One hole at infinite repulsion on a graph of five sites and five bonds

Four electrons, at most one to a site, move with the hopping T for each spin, whose one-particle matrix is also called T. For this Hamiltonian H, enclose the lowest eigenvalue E₀, and compare it with the fully polarized states, for
  (a) T = −(3c₁†c₂ + 3c₂†c₃ + c₂†c₄ + c₂†c₅ + 3c₄†c₅ + h.c.)
  (b) T = −(c₁†c₂ + c₂†c₃ + c₂†c₄ + 2c₂†c₅ + c₄†c₅ + h.c.)
  (c) T = −(3c₁†c₂ + 3c₂†c₃ + 3c₂†c₄ + 3c₂†c₅ + 2c₄†c₅ + h.c.)

Bounds are rounded outwards (lower ones down, upper ones up). Percentages come from the rounded numbers as printed.

(a) Split a state by the hole's site. Each hop maps one part unitarily onto another, so by Cauchy–Schwarz the energy is at least that of one particle whose amplitudes are the parts' norms, with every hopping negative (Nagaoka). For a positive vector, the least ratio of image to vector bounds that matrix from below. The negative hoppings map (15, 24, 15, 13, 13) to (−72, −116, −72, −63, −63), so E₀ ≥ −63/13 ≥ −4.8462.

Among polarized electrons the hole moves with −T. For the hole's amplitudes x in a polarized state, xᵀ(9/2 − T)x = (1/2)(3x₁ + 2x₂)² + (1/2)(2x₂ + 3x₃)² + (1/2)(x₂ + 2x₄ + 2x₅)² + (1/10)(5x₄ + 2x₅)² + (21/10)x₅², so no polarized state lies below −9/2.

Pair the electrons instead, in singlets (i,j) = (c†ᵢ↑c†ⱼ↓ + c†ⱼ↑c†ᵢ↓)/√2, and add up one pairing for each site of the hole:
hole | singlets | amplitude a
1 | (2,3)(4,5) | 3
2 | (1,3)(4,5) | 5
3 | (1,2)(4,5) | 3
4 | (1,3)(2,5) | 3
5 | (1,3)(2,4) | 3
A hop moves one end of a singlet, and each loop of 2k sites by which two pairings differ gives their overlap a factor (−½)ᵏ⁻¹. The hops have the overlaps 1 on 1–2, 2–3, 2–4, 2–5, 4–5. So ⟨H⟩ = −2Σ |Tᵢⱼ|·overlap·aᵢaⱼ/Σ aᵢ² = −2(45 + 45 + 15 + 15 + 27)/61 = −294/61 ≤ −4.8196, and no ground state is fully polarized.

Hence −4.8462 ≤ E₀ ≤ −4.8196, a gap of 0.55% of the trial energy's depth below the spectrum's mean (at 0). Numerically (uncertified) E₀ ≈ −4.8256, so the lower bound has 77% of the slack.

(b) The negative hoppings map (8, 24, 8, 15, 21) to (−24, −73, −24, −45, −63), so E₀ ≥ −73/24 ≥ −3.0417.

For the hole's amplitudes x in a polarized state, xᵀ(5/2 − T)x = (1/10)(5x₁ + 2x₂)² + (1/10)(2x₂ + 5x₃)² + (1/10)(2x₂ + 5x₄ + 2x₅)² + (1/130)(13x₂ + 16x₅)² + (17/130)x₅², so no polarized state lies below −5/2.

Pair the electrons instead:
hole | singlets | amplitude a
1 | (2,3)(4,5) | 2
2 | (1,3)(4,5) | 6
3 | (1,2)(4,5) | 2
4 | (1,3)(2,5) | 4
5 | (1,3)(2,4) | 5
The hops have the overlaps 1 on 1–2, 2–3, 2–4, 2–5, 4–5. So ⟨H⟩ = −2(12 + 12 + 24 + 60 + 20)/85 = −256/85 ≤ −3.0117, and no ground state is fully polarized.

Hence −3.0417 ≤ E₀ ≤ −3.0117, a gap of 1.0% of the trial energy's depth below the spectrum's mean (at 0). Numerically E₀ ≈ −3.0176, so the lower bound has 80% of the slack.

(c) The negative hoppings map (9, 20, 9, 13, 13) to (−60, −132, −60, −86, −86), so E₀ ≥ −20/3 ≥ −6.6667.

For the hole's amplitudes x in a polarized state, xᵀ(6 − T)x = (3/2)(2x₁ + x₂)² + (3/2)(x₂ + 2x₃)² + 3(x₂ + x₄ + x₅)² + (1/3)(3x₄ − x₅)² + (8/3)x₅², so no polarized state lies below −6.

Pair the electrons instead:
hole | singlets | amplitude a
1 | (2,3)(4,5) | 3
2 | (1,3)(4,5) | 6
3 | (1,2)(4,5) | 3
4 | (1,3)(2,5) | 4
5 | (1,3)(2,4) | 4
The hops have the overlaps 1 on 1–2, 2–3, 2–4, 2–5, 4–5. So ⟨H⟩ = −2(54 + 54 + 72 + 72 + 32)/86 = −284/43 ≤ −6.6046, and no ground state is fully polarized.

Hence −6.6667 ≤ E₀ ≤ −6.6046, a gap of 0.94% of the trial energy's depth below the spectrum's mean (at 0). Numerically E₀ ≈ −6.6178, so the lower bound has 79% of the slack.